Free energy of the spin-½ XY ferromagnet on the rutile net at T = 5

The infinite rutile net has sites A to F in each cell (x,y,z). The bonds are A–B(1,0,0), A–C(0,−1,0), A–D, A–D(0,0,−1), A–E, A–E(0,0,−1), B–F, B–F(0,0,−1), C–F, C–F(0,0,−1), D–F(1,−1,0), E–F and their translates, where a bare letter means cell 0. Each site has Pauli matrices X, Y, Z, and H is the sum of −XᵢXⱼ − YᵢYⱼ over bonds. Bound f = −T ln tr e^(−H/T) per site.

Bounds are rounded outwards (lower ones down, upper ones up). Gaps and their scale Δ come from the printed numbers, and Δ is rounded up.

Cover the lattice with copies of a tile of N sites. The product of their Gibbs states gives Nf ≤ −T ln tr e^(−H_tile/T) + ⟨cut bonds⟩ (Gibbs–Bogoliubov). For a lower bound, put bonds related by H's symmetries in one class, and divide each coupling in the tile by the share of its class that the tiles keep. H is then the mean of that tiling's symmetric images, and as f is concave in H, Nf is at least the scaled tile's free energy.

The tile 1 = A, 2 = C, 3 = D, 4 = E, 5 = F, 6 = B(1,0,0) has the trace e^(1.32) + 2e^(1.23) + e^(1.06) + e^(0.89) + 2e^(0.81) + … ≈ 77.869, and the cut bonds average zero, so f ≤ −3.6291. Scaling 1–3, 1–4, 2–5 by 8/3 and 4–5, 1–6 by 2 makes the trace e^(3.22) + 2e^(2.99) + e^(2.51) + e^(2.21) + 2e^(2.00) + … ≈ 184.8011, so f ≥ −4.3495.

These are the bounds from the most compact tiles found, with times that leave out that search.
N | bonds kept | f ≥ | f ≤ | time
6 | 5 of 12 | −4.3495 | −3.6291 | 0.03 s
12 | 14 of 24 | −4.1195 | −3.6947 | 4 s

Now order the sites by z, then y, then x, then letter. Give each a shield, a few earlier sites, and let h be its bonds to earlier sites. By strong subadditivity, f is at least the mean over sites of ⟨h⟩ − T[S(site and shield) − S(shield)]. Each term alone is at least −T ln λmax(R), where R is e^(−h/T) traced over the site.
A has the earlier neighbours C(0,−1,0), E(0,0,−1), D(0,0,−1), and R has eigenvalues 2.081 (×4), 2.250 (×2), 2.587 (×2). Its shield then grows by F(1,−1,0), F(1,0,−1).
B has the earlier neighbours A(−1,0,0), F(0,0,−1), and R has eigenvalues 2.000, 2.164 (×2), 2.329. Its shield then grows by A, D(−1,0,0), E(−1,0,0).
C has the earlier neighbour F(0,0,−1), and R = 2.081. Its shield then grows by B, D(0,1,−1), E(0,1,−1), A.
D has the earlier neighbours A, F(1,−1,0), and R has eigenvalues 2.000, 2.164 (×2), 2.329. Its shield then grows by F(0,−1,0), C, B.
E has the earlier neighbour A, and R = 2.081. Its shield then grows by D, C, B, F(0,−1,0).
F has the earlier neighbours E, C, B, and R has eigenvalues 2.081 (×4), 2.250 (×2), 2.587 (×2). Its shield then grows by D(−1,0,0), E(−1,0,0).
So −(5/6) ln(2.587 × 2.329 × 2.081 × 2.329 × 2.081 × 2.587) gives f ≥ −4.22. The Markov entropy decomposition instead minimizes that mean over density matrices that agree wherever their images under H's symmetries overlap, with shields grown to k sites. Its gap to the best tiling's f ≤ −3.6947 is given relative to Δ = 0.408, the most that the best lower bound lets f lie below −T ln 2.
k | unknown averages | f ≥ | gap/Δ | time
1 | 18 | −4.0570 | 89% | 0.5 s
2 | 18 | −3.9913 | 73% | 0.4 s
3 | 46 | −3.9202 | 55% | 0.6 s
4 | 249 | −3.8823 | 46% | 2 s
5 | 1082 | −3.8735 | 44% | 11 s

These are some uncertified averages in the density matrices that attain those bounds.
average | k = 1 | k = 2 | k = 5
⟨XX⟩ on A, B(1,0,0) | 0.287 | 0.276 | 0.206
⟨XX⟩ on A, D | 0.285 | 0.252 | 0.207
⟨XX⟩ on C(0,−1,0), E(0,0,−1) | 0.562 | 0.412 | 0.056
⟨XX⟩ on E(0,0,−1), D(0,0,−1) | 0.565 | 0.117 | 0.080
⟨XX⟩ on A(−1,0,0), F(0,0,−1) | 0.584 | 0.567 | 0.155

With translations as the only lattice symmetry, k = 4 gives −3.9072. For comparison, the high-temperature series −T ln 2 − 2T⁻¹ + 2T⁻³ is no bound. It is set beside the bounds on f here.
T | k = 4 ≥ | tiles ≤ | series
20 | −13.964 | −13.921 | −13.963
10 | −7.135 | −7.047 | −7.129
5 | −3.883 | −3.694 | −3.850
5/2 | −2.592 | −2.167 | −2.405
5/4 | −2.356 | −1.600 | −1.442